Casimir bounds for Cr₈ as a square prism

All 8 sites are Cr³⁺ (s = 3/2). H = Σ J Sᵢ·Sⱼ over 12 bonds (model values, cm⁻¹):
J = 6 on 1–2, 1–4, 2–3, 3–4, 5–6, 5–8, 6–7, 7–8
J = 4 on 1–5, 2–6, 3–7, 4–8
Bound E₀, the lowest of its 65,536 energies, by splitting H into solvable pieces.

Bounds are rounded outwards (lower ones down, upper ones up). Gaps, the slack and its shares come from the printed numbers.

If H is a sum of pieces, E₀ is at least the sum of their lowest eigenvalues. S(A) sums the spins on the sites A, so S(A)² = Σ s(s+1) + 2Σ Sᵢ·Sⱼ. Two such spins of sizes a and b, coupled to c (written a ⊗ b → c), have S(A)·S(B) = [c(c+1) − a(a+1) − b(b+1)]/2. Images are under the 16 symmetries generated by (2 4)(6 8), (1 2)(3 4)(5 6)(7 8) and (1 5)(2 6)(3 7)(4 8).

Minimizing each bond, E₀ ≥ −8×6×(3/2)×(3/2 + 1) − 4×4×(3/2)×(3/2 + 1) = −240. That would need S₁·S(2,4,5) = −3×3.75 = −11.25, below its minimum −8.25.

A star is a site with some of its neighbours. A linear program shares the couplings among stars:
  2 S₁·S(2,4,5) ≥ −2×(3/2)×(9/2 + 1) = −16.5 [8 images]
  S₁·S(2,4) ≥ −(3/2)×(3 + 1) = −6 [8 images]
Pairs in several pieces get their full J: 2×2 + 2×1 = 6 on 1–2; 2×2 = 4 on 1–5 (and pairs equivalent by symmetry). So E₀ ≥ −8×16.5 − 8×6 = −180. Bicliques such as S(1,3)·S(2,4) gain nothing.

Any state's mean energy bounds E₀ from above. A collinear state with 2, 4, 5, 7 down satisfies every bond and gives −8×13.5 − 4×9 = −144. In a coupled state Sᵢ acts as gᵢS(A) (projection theorem), with g = 1 at first. Joining A to B adds the energy K times the product S(A)·S(B), where K = Σ J gᵢgⱼ over the bonds between them:
  Align S(1,6,8) to 9/2: g = 1/3.
  Align S(2,4,7) to 9/2: g = 1/3.
  S(1,6,8) with S₅, 9/2 ⊗ 3/2 → 3: product (12 − 24.75 − 3.75)/2 = −8.25, K = 4×(1/3) + 2×6×(1/3) = 16/3, energy −44; g scales by (24.75 − 8.25)/12 = 11/8 and −3/8.
  S(1,5,6,8) with S₃, 3 ⊗ 3/2 → 9/2: product (24.75 − 12 − 3.75)/2 = 4.5, K = 0, energy 0; g scales by (12 + 4.5)/24.75 = 2/3 and 1/3.
  S(1,3,5,6,8) with S(2,4,7), 9/2 ⊗ 9/2 → 0: product (0 − 24.75 − 24.75)/2 = −24.75, K = 4×6×(11/36)×(1/3) + 2×6×(1/3)×(1/3) + 4×(1/3)×(1/3) + 2×4×(11/36)×(1/3) = 136/27, energy −374/3.
So E₀ ≤ −44 − 374/3 = −506/3, with S = 0.

method | certified E₀ | relative gap to −173.25
12 bonds | ≥ −240.00 | 39%
+ 32 stars | ≥ −180.00 | 3.9%
+ 6 bicliques | ≥ −180.00 | 3.9%
+ mixtures of S(A)², S(B)², S(A)·S(B) (<0.1 s) | ≥ −180.00 | 3.9%
SDP, ⟨O†O⟩ ≥ 0 for O linear in the spins (5 moments, <0.1 s) | ≥ −240.01 | 39%
SDP, O quadratic (49 moments, 0.1 s) | ≥ −173.65 | 0.23%
collinear | ≤ −144.00 | 17%
coupled | ≤ −168.66 | 2.6%
matrix-product state (44 multiplets kept, S = 0, 0.6 s) | ≤ −173.25 | 0

Uncertified ⟨Sᵢ·Sⱼ⟩, averaged over images, in the matrix-product state (coupled state in brackets): −2.78 (−2.64) on 1–2, −2.48 (−2.64) on 1–5. The last split's slack, −173.25 + 180 = 6.75, divides among its pieces by how far their means in that state (from unrounded correlations) exceed their minima:
piece | mean | minimum | share with images
S₁·S(2,4) | −5.565 | −6 | 52%
2 S₁·S(2,4,5) | −16.092 | −16.5 | 48%